Quantum Max Cut on a graph with 7 vertices and 12 edges

On 7 qubits, hᵢⱼ = (1 − SWAPᵢⱼ)/2 projects on a singlet. Bound the top eigenvalue λ of Σ hᵢⱼ over the 12 edges 1–2, 1–3, 1–7, 2–3, 2–4, 3–4, 3–7, 4–5, 4–6, 5–6, 5–7, 6–7.

Bounds are rounded outwards (lower ones down, upper ones up). Percentages come from the printed bounds, and the share of λ that the matching achieves is rounded down.

Any state's score bounds λ from below. A maximum cut, {1,4,7} | {2,3,5,6}, misses 1–7, 2–3, 5–6, and scores 9/2 as a product state. Singlets on the matching 1–3, 4–6, 5–7 leave 1/4 on the other edges, and score 3 + 9/4 = 5.25.

From above, a star of d edges has Σh ≤ (d+1)/2, so the positive parts of 2⟨h⟩ − 1 form a fractional matching. Its dual, yᵢ + yⱼ ≥ 1 with y = 1/2 on every vertex, gives λ ≤ (12 + 3.5)/2 = 7.75.

Squares of Hermitian operators are nonnegative, and expand by h² = h and {hᵢⱼ, hᵢₖ} = (hᵢⱼ + hᵢₖ − hⱼₖ)/2. Images are under the 4 symmetries generated by (5 6) and (1 2)(4 7).
  (7 − 5h₁₂ − 3(h₁₃ + h₁₇))² = 49 − 30h₁₂ − 21(h₁₃ + h₁₇) − 7.5(h₂₃ + h₂₇) − 4.5h₃₇, weight 3, 2 images
  (8 − 3(h₁₇ + h₅₇ + h₆₇) − 4h₃₇)² = 64 − 24(h₁₇ + h₅₇ + h₆₇) − 30h₃₇ − 6(h₁₃ + h₃₅ + h₃₆) − 4.5(h₁₅ + h₁₆ + h₅₆), weight 8, 2 images
  (3 − 2(h₁₂ + h₁₃ + h₂₃))² = 9 − 6(h₁₂ + h₁₃ + h₂₃), weight 20
  (3 − 2(h₁₃ + h₁₇ + h₃₇))² = 9 − 6(h₁₃ + h₁₇ + h₃₇), weight 10, 2 images
  (3 − 2(h₄₅ + h₄₆ + h₅₆))² = 9 − 6(h₄₅ + h₄₆ + h₅₆), weight 20, 2 images
The weighted sum is ≥ 0, with constant 2×3×49 + 2×8×64 + 20×9 + 2×10×9 + 2×20×9 = 2038. Dropping non-edges, each coefficient of −h should reach 313:
  1–2: 2×3×30 + 20×6 = 300, short by 13
  1–3, 2–3: 3×21 + 3×7.5 + 8×6 + 20×6 + 10×6 = 313.5
  1–7, 2–4: 3×21 + 8×24 + 10×6 = 315
  3–4, 3–7: 3×4.5 + 8×30 + 10×6 = 313.5
  4–5, 4–6, 5–7, 6–7: 8×24 + 20×6 = 312, short by 1 each
  5–6: 2×8×4.5 + 2×20×6 = 312, short by 1
Since h ≤ 1, λ ≤ (2038 + 18)/313 < 6.5687.

Diagonalization certifies 6.09258 ≤ λ ≤ 6.09259. Measured from the lower end, the stars are 27% off and these squares 7.8%. At level k of a hierarchy, a semidefinite program finds the best sum of squares of degree-k polynomials in Paulis or swaps:
  Pauli level 1 (10 moments): λ ≤ 7.7487, 27% off
  swap level 1 (47 moments): λ ≤ 6.1619, 1.1% off
  Pauli level 2 (47 moments): λ ≤ 6.1142, 0.35% off
  swap level 2 (81 moments, 0.7 s): λ ≤ 6.09259, <0.001% off

Uncertified ⟨h⟩ at swap level 1 (in brackets, the top eigenstate), for one edge of each symmetry class: 0.87 (0.97) on 1–2, 0.31 (0.27) on 1–3, 0.41 (0.34) on 1–7, 0.65 (0.66) on 3–4, 0.57 (0.65) on 4–5, 0.25 (0.00) on 5–6. The relaxation puts 7.606 on the 21 pairs within {1…7}, where a total spin ≥ 1/2 allows (7 − 1)(7 + 3)/8 = 7.5. That constraint alone gives 6.1277, closing 49% of the gap.

Total spin 7/2 scores 0. For each lower total spin S, the top eigenvalue, and its bound from swap level 1 with ⟨hS²⟩ = S(S+1)⟨h⟩ imposed:
  S = 5/2, irrep [6,1], dimension 7 − 1 = 6: 3; bound 3.001
  S = 3/2, irrep [5,2], dimension 21 − 7 = 14: 5.096; bound 5.121
  S = 1/2, irrep [4,3], dimension 35 − 21 = 14: x/2 ≈ 6.093, where x⁴ − 32x³ + 365x² − 1744x + 2906 = 0; bound 6.123
Only S = 1/2 has a bound reaching λ.

By the printed squares alone, the matching achieves 5.25/6.5687 ≥ 79.9% of λ.